Cutting an acyclic C₁₄H₁₆ non-Kekulé diradical into fragments: lower bounds in the Hubbard model

The molecule is C₁₄H₁₆, with the SMILES [CH2]C(=C)C(=C)C=CC(=C)C(=C)C([CH2])=C. Its 14 carbons, numbered in that order, have one π orbital each, and the 13 bonds are 1–2–3, 4–5, 6–7–8–9, 10–11, 12–13, 2–4, 4–6, 8–10, 10–12 and 12–14. The Hamiltonian is H = −t Σ hᵢⱼ + U Σ nᵢ↑nᵢ↓, where hᵢⱼ = Σσ (c†ᵢσ cⱼσ + h.c.) hops along a bond. Here t = 1 and U = 12, so energies are in units of t.

We bound E₀, the lowest energy of this finite lattice model with 14 π electrons, using interacting pieces of at most six atoms.

Bounds are rounded outwards (lower ones down, upper ones up). Gaps and percentages come from the printed numbers.

From above, the best determinant found, with Sᶻ = 1, gives −2.146 and a matrix-product state of bond dimension 200 gives E₀ ≤ −2.858, with a hopping energy of −5.57. For a lower bound, put xᵢ = nᵢ − 1 and qᵢ = xᵢ²/2. Since Σxᵢ = 0, the on-site terms equal 12Σqᵢ. If H is cut into pieces, E₀ is at least the sum of their lowest eigenvalues, each taken over all electron numbers N and spins S (Anderson's bound).

Start with the bonds. Each term is shared equally among those of the 13 pieces that contain it. Like pieces share a row.

piece | how many | N, S | energy ≥
−h₁₂ + 12q₁ + 4q₂ | 7 | 2, 0 | −0.47214
−h₂₄ + 4(q₂ + q₄) | 3 | 2, 0 | −0.82843
−h₄₆ + 4q₄ + 6q₆ | 2 | 2, 0 | −0.70157
−h₆₇ + 6(q₆ + q₇) | 1 | 2, 0 | −0.60556

So E₀ ≥ −7×0.47214 − 3×0.82843 − 2×0.70157 − 0.60556 = −7.79897. The pieces' ground states disagree: ⟨q₂⟩ is 0.026 in {1, 2} but 0.073 in {2, 4} (the symmetry-averaged trial state has 0.024). Moving a little of a term to the piece where it contributes the higher energy raises the sum.

The next table tunes the shares, then adds a free-electron piece that spans the whole graph (its minimum is −Σ|one-electron levels|), and then lets overlapping pieces trade terms Sᵢ·Sⱼ, xᵢxⱼ and longer hops that cancel in the sum. A piece that lies inside a larger one is dropped.

pieces | how many | atoms in each | equal | tuned | free piece | trades | gap/hopping energy | seconds
bonds | 13 | 2 | −7.799 | −7.397 | −7.397 | −7.397 | 81% | 1.7
stars (an atom and its neighbours) | 7 | 3–4 | −4.029 | −3.083 | −3.083 | −3.070 | 3.8% | 3.6
connected triples | 17 | 3 | −4.812 | −4.058 | −4.058 | −3.987 | 20% | 8.2
connected sets of four | 22 | 4 | −4.639 | −3.046 | −3.046 | −3.004 | 2.6% | 31
bonds with all their neighbours | 6 | 4–6 | −3.724 | −2.949 | −2.948 | −2.932 | 1.3% | 29

For the bonds with all their neighbours, the three steps remove 89%, 0.1% and 2% of the equal shares' gap.

Here is a whole certificate on the bonds with all their neighbours, with the shares from the column “tuned” rounded. A piece's slack is its mean in the trial state less its bound.

piece | copies | N, S | energy ≥ | slack
−(h₁₂ + h₂₃) − 0.74h₂₄ − 0.44h₄₅ − 0.24h₄₆ + 12(q₁ + q₃) + 12.02q₂ + 5.42q₄ + 5.26q₅ − 0.04q₆ | 1 | 6, 0 | −0.763 | 0.015
−0.26h₂₄ − 0.56h₄₅ − 0.6h₄₆ − 0.32h₆₇ − 0.02q₂ + 6.44q₄ + 6.74q₅ + 7.73q₆ + 0.17q₇ | 1 | 4, 0 or 6, 0 | −0.404 | 0.017
−0.16h₄₆ − 0.35h₆₇ − 0.14h₇₈ + 0.14q₄ + 4.11q₆ + 3.86q₇ − 0.03q₈ | 1 | 3, 1/2 or 5, 1/2 | −0.162 | 0.017
−0.33h₆₇ − 0.63h₇₈ − 0.59h₈₉ − 0.29h₈,₁₀ + 0.2q₆ + 7.9q₇ + 6.97(q₈ + q₉) − 0.02q₁₀ | 1 | 5, 1/2 | −0.427 | 0.018
−0.23h₇₈ − 0.41h₈₉ − 0.44h₈,₁₀ − 0.45h₁₀,₁₁ − 0.2h₁₀,₁₂ + 0.07q₇ + 5.1q₈ + 5.03q₉ + 5.29q₁₀ + 5.61q₁₁ − 0.02q₁₂ | 1 | 6, 0 | −0.390 | 0.013
−0.27h₈,₁₀ − 0.55h₁₀,₁₁ − 0.8h₁₀,₁₂ − (h₁₂,₁₃ + h₁₂,₁₄) − 0.04q₈ + 6.73q₁₀ + 6.39q₁₁ + 12.02q₁₂ + 12(q₁₃ + q₁₄) | 1 | 6, 0 | −0.807 | 0.014

So E₀ ≥ −0.763 − 0.404 − 0.162 − 0.427 − 0.390 − 0.807 = −2.953. The slacks add up to 0.094, which is this certificate's gap up to rounding, and 19% of that lies in the piece on {6, 7, 8, 9, 10}. The best entry in the table of all the cuts gives −2.932 ≤ E₀ ≤ −2.858.